Quantum Max Cut on a tree with 14 vertices

On 14 qubits, hᵢⱼ = (1 − SWAPᵢⱼ)/2 projects on a singlet. Bound the top eigenvalue λ of Σ hᵢⱼ over the 13 edges 1–2, 2–3, 2–7, 4–5, 5–6, 5–14, 6–7, 8–9, 9–10, 9–11, 9–12, 9–14, 13–14.

Bounds are rounded outwards (lower ones down, upper ones up). Percentages come from the printed bounds, and the share of λ that the matching achieves is rounded down.

Any state's score bounds λ from below. A maximum cut, {1,3,5,7,9,13} | {2,4,6,8,10,11,12,14}, takes every edge, and scores 13/2 as a product state. Singlets on the matching 2–3, 4–5, 6–7, 9–12, 13–14 leave 1/4 on the other edges, and score 5 + 8/4 = 7.

From above, a star of d edges has Σh ≤ (d+1)/2, so the positive parts of 2⟨h⟩ − 1 form a fractional matching. Its dual, yᵢ + yⱼ ≥ 1 with y = 1 on {2,4,6,9,14} (0 elsewhere), gives λ ≤ (13 + 5)/2 = 9.

Squares of Hermitian operators are nonnegative, and expand by h² = h and {hᵢⱼ, hᵢₖ} = (hᵢⱼ + hᵢₖ − hⱼₖ)/2.
  (9 − 5(h₁,₂ + h₂,₃) − 3h₂,₇)² = 81 − 45(h₁,₂ + h₂,₃) − 30h₂,₇ − 12.5h₁,₃ − 7.5(h₁,₇ + h₃,₇), weight 4
  (8 − 6h₄,₅ − 3h₅,₆ − 2h₅,₁₄)² = 64 − 45h₄,₅ − 27h₅,₆ − 19h₅,₁₄ − 9h₄,₆ − 6h₄,₁₄ − 3h₆,₁₄, weight 4
  (4 − 2h₅,₆ − 3h₆,₇)² = 16 − 9h₅,₆ − 12h₆,₇ − 3h₅,₇, weight 8
  (6 − 3h₂,₇ − 5h₆,₇)² = 36 − 19.5h₂,₇ − 27.5h₆,₇ − 7.5h₂,₆, weight 3
  (3 − (h₈,₉ + h₉,₁₀ + h₉,₁₁ + h₉,₁₂ + h₉,₁₄))² = 9 − 3(h₈,₉ + h₉,₁₀ + h₉,₁₁ + h₉,₁₂ + h₉,₁₄) − 0.5(h₈,₁₀ + h₈,₁₁ + h₈,₁₂ + h₈,₁₄ + h₁₀,₁₁ + h₁₀,₁₂ + h₁₀,₁₄ + h₁₁,₁₂ + h₁₁,₁₄ + h₁₂,₁₄), weight 4
  (8 − 3(h₈,₉ + h₉,₁₀ + h₉,₁₁ + h₉,₁₂) − h₉,₁₄)² = 64 − 24(h₈,₉ + h₉,₁₀ + h₉,₁₁ + h₉,₁₂) − 9h₉,₁₄ − 4.5(h₈,₁₀ + h₈,₁₁ + h₈,₁₂ + h₁₀,₁₁ + h₁₀,₁₂ + h₁₁,₁₂) − 1.5(h₈,₁₄ + h₁₀,₁₄ + h₁₁,₁₄ + h₁₂,₁₄), weight 7
  (3 − (h₅,₁₄ + h₉,₁₄) − 2h₁₃,₁₄)² = 9 − 3.5(h₅,₁₄ + h₉,₁₄) − 6h₁₃,₁₄ − 0.5h₅,₉ − (h₅,₁₃ + h₉,₁₃), weight 30
The weighted sum is ≥ 0, with constant 4×81 + 4×64 + 8×16 + 3×36 + 4×9 + 7×64 + 30×9 = 1570. Dropping non-edges, each coefficient of −h should reach 180:
  1–2, 2–3: 4×45 = 180
  2–7: 4×30 + 3×19.5 = 178.5, short by 1.5
  4–5: 4×45 = 180
  5–6: 4×27 + 8×9 = 180
  5–14: 4×19 + 30×3.5 = 181
  6–7: 8×12 + 3×27.5 = 178.5, short by 1.5
  8–9, 9–10, 9–11, 9–12: 4×3 + 7×24 = 180
  9–14: 4×3 + 7×9 + 30×3.5 = 180
  13–14: 30×6 = 180
Since h ≤ 1, λ ≤ (1570 + 3)/180 < 8.7389.

Diagonalization certifies 8.4396 ≤ λ ≤ 8.4397. Measured from the lower end, the stars are 6.6% off and these squares 3.5%. At level k of a hierarchy, a semidefinite program finds the best sum of squares of degree-k polynomials in Paulis or swaps:
  Pauli level 1 (47 moments): λ ≤ 13.0001, 54% off
  swap level 1 (833 moments, 0.4 s): λ ≤ 8.4777, 0.45% off
  Pauli level 2 (833 moments, 0.8 s): λ ≤ 8.4543, 0.17% off
  swap level 1 plus products of two edges (1437 moments, 2 s): λ ≤ 8.4411, 0.018% off

Uncertified ⟨h⟩ at swap level 1 (in brackets, the top eigenstate), for one edge of each symmetry class: 0.71 (0.72) on 1–2, 0.52 (0.50) on 2–7, 0.84 (0.86) on 4–5, 0.54 (0.52) on 5–6, 0.50 (0.49) on 5–14, 0.86 (0.86) on 6–7, 0.61 (0.61) on 8–9, 0.46 (0.44) on 9–14, 0.87 (0.88) on 13–14.

Total spin 7 scores 0. For each lower total spin S, the top eigenvalue, and its bound from swap level 1 with ⟨hS²⟩ = S(S+1)⟨h⟩ imposed:
  S = 6, irrep [13,1], dimension 14 − 1 = 13: 3.080; bound 3.081
  S = 5, irrep [12,2], dimension 91 − 14 = 77: 5.232; bound 5.310
  S = 4, irrep [11,3], dimension 364 − 91 = 273: 7.166; bound 7.280
  S = 3, irrep [10,4], dimension 1001 − 364 = 637: 7.946; bound 8.154
  S = 2, irrep [9,5], dimension 2002 − 1001 = 1001: 8.423; bound 8.466
  S = 1, irrep [8,6], dimension 3003 − 2002 = 1001: 8.440; bound 8.478
  S = 0, irrep [7,7], dimension 3432 − 3003 = 429: 7.951; bound 8.127
Only S = 1 and 2 have bounds reaching λ.

By the printed squares alone, the matching achieves 7/8.7389 ≥ 80.1% of λ.